Two-electron density-matrix bounds for BeCl⁺ at 2.6 Å, (6e, 7o)

The bond is stretched from 1.76 to 2.6 Å. H is the Coulomb Hamiltonian of 6 electrons in the 7 natural orbitals of a ¹A₁ CASSCF/cc-pVDZ solution, with 7 inner orbitals (5 a₁, 1 b₁, 1 b₂) kept full. This finite model is defined by its integrals in double precision, and its lower bounds say nothing about the continuum.

Orbitals (C2v labels; main atomic weights; outer means beyond the valence shells):
1 (b₁), 2 (b₂): Cl 3pπ
3 (a₁): σ; Cl 3p 57%, Be 2s 34%
4 (a₁): σ*; Be 2s 52%, Cl 3p 39%
5 (b₁), 6 (b₂): outer π
7 (a₁): outer Cl dδ

The determinant Φ with occupations |2220000⟩ lies at −473.7290 hartree. E is H's lowest singlet eigenvalue, in millihartree (mEh) from there, and −E will be called the correlation energy. How closely does each positivity condition bound E, and what does it forbid?

Energy bounds are rounded outwards (lower ones down, upper ones up). The gaps and percentages that follow come from the printed numbers, and are rounded down where marked ≥.

⟨H⟩ is linear in the one- and two-electron density matrices (the moments), so its minimum under conditions that every state obeys is a lower bound, here certified in interval arithmetic. The minimizing moments are called the optimum. With annihilators a, occupations n = a†a and their total N, ⟨B†B⟩ ≥ 0 for any linear combination B of monomials aa (D), a†a† (Q) or a†a (G). For aaa (T1) or a†aa (T2), the three-electron terms cancel in ⟨B†B + BB†⟩ ≥ 0. The moments are spin-invariant, and obey the sum rules ⟨X(N − 6)⟩ = ⟨XS_z⟩ = 0 for X = 1 or a†a. So the 6 electrons form 6 singlet and 9 triplet pairs, and the 8 holes 10 and 18. The 209 distinct moments fill blocks of these sizes.
operators | A₁ | A₂ | B₁ | B₂
D, Q, spin 0 | 12 | 4 | 6 | 6
D, Q, spin 1 | 5 | 4 | 6 | 6
G, spin 0 | 17 | 8 | 12 | 12
G, spin 1 | 17 | 8 | 12 | 12
T1, spin 1/2 | 32 | 24 | 28 | 28
T1, spin 3/2 | 7 | 12 | 8 | 8
T2, spin 1/2 | 99 | 72 | 86 | 86
T2, spin 3/2 | 39 | 36 | 36 | 36

H couples Φ by V = 133 mEh to a function with occupations |2202000⟩ that lies Δ = 399 above it, so those two alone reach about Δ/2 − √(V² + Δ²/4) = −40. Full CI (142 ¹A₁ functions) gives a state Ψ with the leading weights |2220000⟩ 0.914, |2202000⟩ 0.063, |1211100⟩ 0.0041, |2111010⟩ 0.0041, |1120110⟩ 0.0025, |0220200⟩ 0.0017 and occupations 1.983, 1.983, 1.858, 0.140, 0.013, 0.013, 0.009. Ψ proves E ≤ −78.9044 and is numerically exact, so a lower bound's gap to that is its own slack. Among cheaper upper bounds, CISD (30 functions) gives −75.6, CISDT (72 functions) gives −75.9 and CISDTQ (121 functions) gives −78.879.

In the ladder, Pauli caps each spin orbital at one electron. An eigenvalue is the least value of a condition's mean square over B with coefficients of norm 1, and the last column has those below −10⁻⁵ of the next two conditions, at each optimum.
conditions | E ≥ | gap | gap over −E | seconds | eigenvalues
D | −722 | 643.0956 | 815% | 0.02 | Q −1.9, G −4.1
D+Pauli | −513 | 434.0956 | 550% | 0.02 | Q −1.0, G −1.9
DQ | −300 | 221.0956 | 280% | 0.03 | G −0.71, T1 −0.16
DG | −96.61 | 17.7056 | 22% | 0.04 | Q −0.065, T1 −0.065
DQG | −92.75 | 13.8456 | 18% | 0.05 | T1 −0.0075, T2 −0.0090
DQG+T1 | −85.41 | 6.5056 | 8.2% | 0.09 | T2 −0.0035
DQG+T2 | −79.0990 | 0.1946 | 0.25% | 0.5 | T1 −0.00006
DQG+T1+T2 | −79.0971 | 0.1927 | 0.24% | 0.5 | –

D alone lets orbital 3 [σ] hold 2.32 electrons, and Pauli closes 32% of the D gap.

The D+Pauli optimum violates Q, for example on orbital 3 [σ]. For B = a†₃↑a†₃↓, B†B = (1−n₃↑)(1−n₃↓) = 1 − n₃↑ − n₃↓ + n₃↑n₃↓ has the mean 0.065 in Ψ, but −0.665 in that optimum. In all, Q closes 49% of the D+Pauli gap. Imposing this inequality alone gives E ≥ −499, or 6.6% of the gain from Q.

The DQ optimum violates G, for example on orbitals 1 [Cl 3pπ], 3 [σ], 4 [σ*] and 5 [outer π]. Take B₁ = a†₄↑a₃↑, B₂ = a†₃↓a₄↓ and B₃ = a†₁↑a₅↑.
rounded mean of | Ψ | DQ
B₁†B₁ = n₃↑(1−n₄↑) = n₃↑ − n₃↑n₄↑ | 0.928 | 0.925
B₂†B₂ = (1−n₃↓)n₄↓ = n₄↓ − n₃↓n₄↓ | 0.068 | 0.075
B₃†B₃ = (1−n₁↑)n₅↑ = n₅↑ − n₁↑n₅↑ | 0.006 | 0.059
B₁†B₂ = a†₃↑a₄↑a†₃↓a₄↓ = a†₃↑a†₃↓a₄↓a₄↑ | −0.243 | −0.286
B₁†B₃ = a†₃↑a₄↑a†₁↑a₅↑ = −a†₁↑a†₃↑a₅↑a₄↑ | −0.025 | −0.220
B₂†B₃ = a†₄↓a₃↓a†₁↑a₅↑ = −a†₁↑a†₄↓a₅↑a₃↓ | 0.009 | −0.004
For B = B₁ + 2B₂ + 2B₃, the last column gives ⟨B†B⟩ = 0.925 + 4×0.075 + 4×0.059 − 4×0.286 − 4×0.220 − 8×0.004 = −0.595, against 0.224 in Ψ. In all, G closes 94% of the DQ gap. Imposing this 3×3 block alone gives E ≥ −283, or 8.2% of the gain from G. All of G on these 4 orbitals gives E ≥ −244.6, or 27% of that gain.

The DG optimum violates Q, for example on orbitals 2 [Cl 3pπ], 3 [σ] and 4 [σ*]. Take B₁ = a†₄↑a†₄↓, B₂ = a†₃↑a†₃↓ and B₃ = a†₂↑a†₂↓.
rounded mean of | Ψ | DG
B₁†B₁ = (1−n₄↑)(1−n₄↓) = 1 − n₄↑ − n₄↓ + n₄↑n₄↓ | 0.926 | 0.903
B₂†B₂ = (1−n₃↑)(1−n₃↓) = 1 − n₃↑ − n₃↓ + n₃↑n₃↓ | 0.065 | 0.068
B₃†B₃ = (1−n₂↑)(1−n₂↓) = 1 − n₂↑ − n₂↓ + n₂↑n₂↓ | 0.004 | 0.012
B₁†B₂ = a₄↓a₄↑a†₃↑a†₃↓ = a†₃↑a†₃↓a₄↓a₄↑ | −0.243 | −0.260
B₁†B₃ = a₄↓a₄↑a†₂↑a†₂↓ = a†₂↑a†₂↓a₄↓a₄↑ | −0.024 | −0.074
B₂†B₃ = a₃↓a₃↑a†₂↑a†₂↓ = a†₂↑a†₂↓a₃↓a₃↑ | 0.007 | −0.012
For B = B₁ + 2B₂ + 2B₃, the last column gives ⟨B†B⟩ = 0.903 + 4×0.068 + 4×0.012 − 4×0.260 − 4×0.074 − 8×0.012 = −0.209, against 0.190 in Ψ. In all, Q closes 22% of the DG gap. Imposing this 3×3 block alone gives E ≥ −95.71, or 23% of the gain from Q. All of Q on these 3 orbitals gives E ≥ −95.41, or 31% of that gain.

The DQG optimum violates T1, for example on orbitals 1, 2 [Cl 3pπ] and 7 [outer Cl dδ]. For B = a₇↑a₂↑a₁↑ (braces are anticommutators), {B†, B} = n₁↑n₂↑n₇↑ + (1−n₁↑)(1−n₂↑)(1−n₇↑) = 1 − n₁↑ − n₂↑ − n₇↑ + n₁↑n₂↑ + n₁↑n₇↑ + n₂↑n₇↑ has the mean 0.001 in Ψ, but −0.005 in that optimum. In all, T1 closes 53% of the DQG gap. Imposing this inequality alone gives E ≥ −91.66, or 15% of the gain from T1. All of T1 on these 3 orbitals gives E ≥ −91.66, or 15% of that gain.

The DQG optimum violates T2, for example on orbitals 2 [Cl 3pπ], 3 [σ], 4 [σ*], 6 [outer π] and 7 [outer Cl dδ]. Take B₁ = a†₇↓a₆↑a₄↑ and B₂ = a†₂↓a₄↑a₃↑.
rounded mean of | Ψ | DQG
{B₁†, B₁} = n₄↑n₆↑(1−n₇↓) + (1−n₄↑)(1−n₆↑)n₇↓ = n₇↓ + n₄↑n₆↑ − n₄↑n₇↓ − n₆↑n₇↓ | 0.0049 | 0.0031
{B₂†, B₂} = (1−n₂↓)n₃↑n₄↑ + n₂↓(1−n₃↑)(1−n₄↑) | 0.0027 | −0.0004
{B₁†, B₂} = −[n₄↑ + (1−n₄↑)]a†₂↓a†₆↑a₇↓a₃↑ = −a†₂↓a†₆↑a₇↓a₃↑ | 0.0010 | 0.0032
The last column's −0.0004 for B₂ is already impossible, and the cross term makes it worse. For B = B₁ − B₂, ⟨B†B + BB†⟩ = 0.0031 − 0.0004 − 2×0.0032 = −0.0037, against 0.0056 in Ψ. In all, T2 closes 99% of the DQG gap. Imposing this 2×2 block alone gives E ≥ −92.59, or 1.2% of the gain from T2. All of T2 on these 5 orbitals gives E ≥ −88.28, or 33% of that gain.

The DQG+T1 optimum violates T2, for example on orbitals 3 [σ] and 7 [outer Cl dδ]. For B = a†₇↓a₇↑a₃↓, {B†, B} = n₃↓n₇↑(1−n₇↓) + (1−n₃↓)(1−n₇↑)n₇↓ = n₇↓ + n₃↓n₇↑ − n₃↓n₇↓ − n₇↑n₇↓ has the mean 0.0011 in Ψ, but −0.0005 in that optimum. In all, T2 closes 97% of the DQG+T1 gap. Imposing this inequality alone gives E ≥ −85.28, or 2.1% of the gain from T2. All of T2 on these 2 orbitals gives E ≥ −85.19, or 3.5% of that gain.

The optima's moments, here and above, are uncertified. In this selection, n with no arrow counts both spins, and S is an orbital's spin.
rounded mean of | Ψ | DQG+T1+T2 | DQG+T1 | DQG | DQ
n₁, n₂ | 1.983 | 1.983 | 1.973 | 1.972 | 1.865
n₃ | 1.858 | 1.858 | 1.850 | 1.851 | 1.851
n₄ | 0.140 | 0.140 | 0.164 | 0.155 | 0.149
n₅, n₆ | 0.013 | 0.014 | 0.015 | 0.018 | 0.119
n₇ | 0.009 | 0.009 | 0.010 | 0.014 | 0.033
a†₄↑a†₄↓a₃↓a₃↑ | −0.243 | −0.243 | −0.247 | −0.252 | −0.286
a†₅↑a†₅↓a₁↓a₁↑ | −0.044 | −0.044 | −0.052 | −0.050 | −0.238
a†₇↑a†₇↓a₁↓a₁↑ | −0.040 | −0.040 | −0.048 | −0.058 | −0.104
S₃·S₄ | −0.006 | −0.005 | −0.003 | −0.004 | 0.000
S₁·S₅ | −0.005 | −0.004 | −0.004 | −0.005 | 0.000

So −79.0971 ≤ E ≤ −78.9044. CISD provably holds at least 75.6/92.75 ≥ 81.5% of the correlation energy by DQG, and 75.6/79.0971 ≥ 95.5% by DQG+T1+T2.